Two electrons on a 4-sphere, between two solvable couplings

Two electrons on the surface of a 4-sphere in ℝ⁵ have H = −½(∇₁² + ∇₂²) + V, with V = 11/r along the chord r, for unit radius. For a radius of 11 bohr the energy is E/121 hartree. E is the lowest level of symmetry ³Pᵉ, whose states are functions of r times x₁y₂ − x₂y₁.

Bounds are rounded outwards (lower ones down, upper ones up), and λ's fraction of the way between the solvable couplings is rounded down. Relative errors come from the printed numbers.

Write the state as f(r) times the free state with orbital momenta 1 and 1. On f, H = 4 + K + V, and means ⟨…⟩ have the weight r⁵(4 − r²)² on [0, 2]. Here Krᵏ = ¼k(k + 10) rᵏ − k(k + 4) rᵏ⁻². With V = λ/r and ε = E − 4, f = Σcₖrᵏ needs k(k + 4)cₖ = λcₖ₋₁ + [¼(k − 2)(k + 8) − ε]cₖ₋₂, with c₀ = 1.

To end at degree 2 the series needs ε = 6, and then c₁ = (1/5)λ, c₂ = −1/2 + (1/60)λ² and c₃ = −(23/420)λ + (1/1260)λ³. The largest zero of c₃, λ² = 69, λ ≈ 8.30662, gives the nodeless ground state f ≈ 1 + 1.661r + 0.6500r².

To end at degree 3 the series needs ε = 39/4, and then c₁ = (1/5)λ, c₂ = −13/16 + (1/60)λ², c₃ = −(59/560)λ + (1/1260)λ³ and c₄ = 195/2048 − (47/8960)λ² + (1/40320)λ⁴. The largest zero of c₄, λ² = 423/4 + √7344, λ ≈ 13.8364, gives likewise f ≈ 1 + 2.767r + 2.378r² + 0.6446r³.

ε(λ) is concave, being a minimum of linear functions, and λ = 11 lies at least 0.48706 of the way from 8.30662 to 13.8364, so ε ≥ 6 + 0.48706 × 15/4 ≥ 7.826. The two exact states, used as trial states, give the tangents 6 + 2.69338 × 0.69186 ≤ 7.864 and 39/4 − 2.8364 × 0.66612 ≤ 7.861, whose slopes are their means of 1/r.

At λ = 11 itself, take ε = 7.65, the best from a scan, and stop at degree 3, working with exact coefficients and rounding only for display:
f ≈ 1 + 2.2r + 1.3792r² + 0.20909r³
(K + V − 7.65)f ≈ 0.02434r² + 0.4391r³.
Both are positive, so Barta gives ε ≥ 7.65.
With 9.06 and degree 2:
f ≈ 1 + 2.2r + 1.2617r²
(K + V − 9.06)f ≈ −0.003667r − 3.861r².
Their signs differ everywhere, so the mean energy is lower and ε ≤ 9.06.

⟨Krᵏ⟩ = 0 and ⟨r⟩ = 320/231 give ⟨r²⟩ = 2, ⟨r³⟩ = 1280/429, ⟨r⁴⟩ = 32/7, ⟨r⁵⟩ = 1024/143 and ⟨r⁶⟩ = 80/7. So Barta's unrounded f has ⟨f²⟩ ≈ 59.176, mean 7.65 + 0.1945024 and variance 0.002035. The series ends at degree 4 with one change of sign at λ ≈ 9.797, where the second level is therefore at least 14, and it rises with λ, so Temple subtracts 0.002035/(14 − 7.8445024).

Against the estimate ε ≈ 7.84421599 from 14 powers:
method | ε | relative error
chord | ≥ 7.826 | 0.23%
series of degree 3 | ≥ 7.65 | 2.5%
Temple | ≥ 7.844171 | 0.00057%
better tangent | ≤ 7.861 | 0.21%
series of degree 2 | ≤ 9.06 | 15%
mean of Barta's f | ≤ 7.84451 | 0.0037%
Hence 11.844171 ≤ E ≤ 11.84451.